Four electrons in a quartic double well, in one dimension

Four electrons (ħ = m = 1) move in the continuum on the whole line, in the potential v(x) = 0.05x⁴ − 0.1x². They have the softened Coulomb repulsion w(r) = 2/√(r² + 0.0625). E is the lowest singlet, and E′ the lowest triplet.

Bounds, including those on v, orbital energies and Onsager's cost, are rounded outwards (lower ones down, upper ones up). Gaps come from the printed numbers.

Cutting the line at ±5 with Neumann conditions can only lower E, and v ≥ 28.750 outside. With one, two, three or four electrons out there, their repulsion dropped and the rest bounded as below, the energy is at least 5.431 + 28.750 = 34.181, 1.811 + 2 × 28.750 = 59.311, 0.160 + 3 × 28.750 = 86.410 or 4 × 28.750 = 115.000. So a lower bound for |x| < 5 holds on the whole line, up to 34.181.

Inside the cuts, orbitals 1 to 6 have energies of at least 0.160, 0.674, 1.452, 2.357, 3.367, 4.465. Dropping w gives E ≥ 2 × 0.160 + 2 × 0.674 = 1.668.

Onsager: w is positive definite, so the four electrons with countercharges 0.7, 0.8, 0.8 and 0.7 at −2.25, −0.75, 0.75 and 2.25 have energy ≥ 0, self-terms included. In place of their repulsion, v gains 0.7w(|x + 2.25|) + 0.8w(|x + 0.75|) + 0.8w(|x − 0.75|) + 0.7w(|x − 2.25|), at a cost of ½(4 + 0.7² + 0.8² + 0.8² + 0.7²)w(0) + 1.76w(1.5) + 1.12w(3) + 0.49w(4.5) ≤ 28.317. The new levels inside the cuts give E ≥ 2 × 6.336 + 2 × 6.520 − 28.317 = −2.605, worse than dropping w.

A preliminary trial state gives E ≤ 10.96. Bazley's inequality w ≥ P[P(w + c)⁻¹P]⁻¹P − c holds for any projection P and shift c > 0. If P keeps the orbital products with energy under the cutoff 10.96 + 6c, all others stay at or above 10.96, and a finite matrix gives the bound. Projected singly, the pairs in the orbitals (1,1,2,2), even or odd under exchange, would trade means for harmonic means:
pair | number | ⟨w⟩ | 1/⟨1/(w + 0.2)⟩ − 0.2
(1,1) even | 1 | 2.824 | 1.795
(1,2) odd | 3 | 2.199 − 1.042 ≈ 1.157 | 0.974
(1,2) even | 1 | 2.199 + 1.042 ≈ 3.241 | 2.166
(2,2) even | 1 | 2.392 | 1.239
First order is about 1.668 + 2.824 + 3 × 1.157 + 3.241 + 2.392 ≈ 13.596. The cutoff 12.16 keeps 182 singlets and gives 10.813. The best trial state's main configurations in the first eight orbitals have these uncertified weights.
orbitals | energy | in that matrix's lowest state | in the best trial state
(1,1,2,2) | 2 × 0.160 + 2 × 0.674 = 1.668 | 0.3789 | 0.3549
(1,1,2,4) | 2 × 0.160 + 0.674 + 2.357 = 3.351 | 0.1589 | 0.1572
(1,2,2,3) | 0.160 + 2 × 0.674 + 1.452 = 2.960 | 0.1415 | 0.1338
(1,2,2,5) | 0.160 + 2 × 0.674 + 3.367 = 4.875 | 0.0501 | 0.0511
(1,1,3,3) | 2 × 0.160 + 2 × 1.452 = 3.224 | 0.0463 | 0.0473
(1,1,2,6) | 2 × 0.160 + 0.674 + 4.465 = 5.459 | 0.0402 | 0.0433
(1,2,3,4) | 0.160 + 0.674 + 1.452 + 2.357 = 4.643 | 0.0286 | 0.0284
all others | – | 0.1555 | 0.1840

Rayleigh–Ritz with walls at ±5 gives upper bounds, and gaps are relative to w's effect, 9.22.
c | cutoff | Neumann states | lower | upper | gap | time
0.2 | 12.16 | 182 | 10.813 | 10.907 | 1.0% | 0.13 s
1 | 16.96 | 474 | 10.849 | 10.888 | 0.42% | 0.30 s
2 | 22.96 | 1146 | 10.864 | 10.884 | 0.22% | 1.4 s
At the fixed cutoff 16.96, c = 0.05 gives 10.836, c = 0.5 gives 10.844, c = 1 gives 10.849 and c = 1.1 gives only the omitted states' 16.96 − 6 × 1.1 = 10.36. Altogether 10.864 ≤ E ≤ 10.884.

The same method encloses the other states.
state | bound without w (inside the cuts) | main orbitals and weight | lower | upper | minus E
lowest triplet | 2.446 | (1,1,2,3), 42% | 11.066 | 11.084 | [0.182, 0.220]
lowest quintet | 4.643 | (1,2,3,4), 78% | 11.5368 | 11.5437 | [0.6528, 0.6797]
The ratio of the quintet's excitation energy to the triplet's lies in [2.96, 3.74].

Other repulsions give:
w | E | E′ − E
0.2/√(r² + 0.0625) | [2.8204, 2.8263] | [0.6674, 0.6779]
0.5/√(r² + 0.0625) | [4.416, 4.436] | [0.527, 0.563]
1/√(r² + 0.0625) | [6.809, 6.838] | [0.352, 0.418]
3/√(r² + 0.0625) | [14.290, 14.307] | [0.083, 0.125]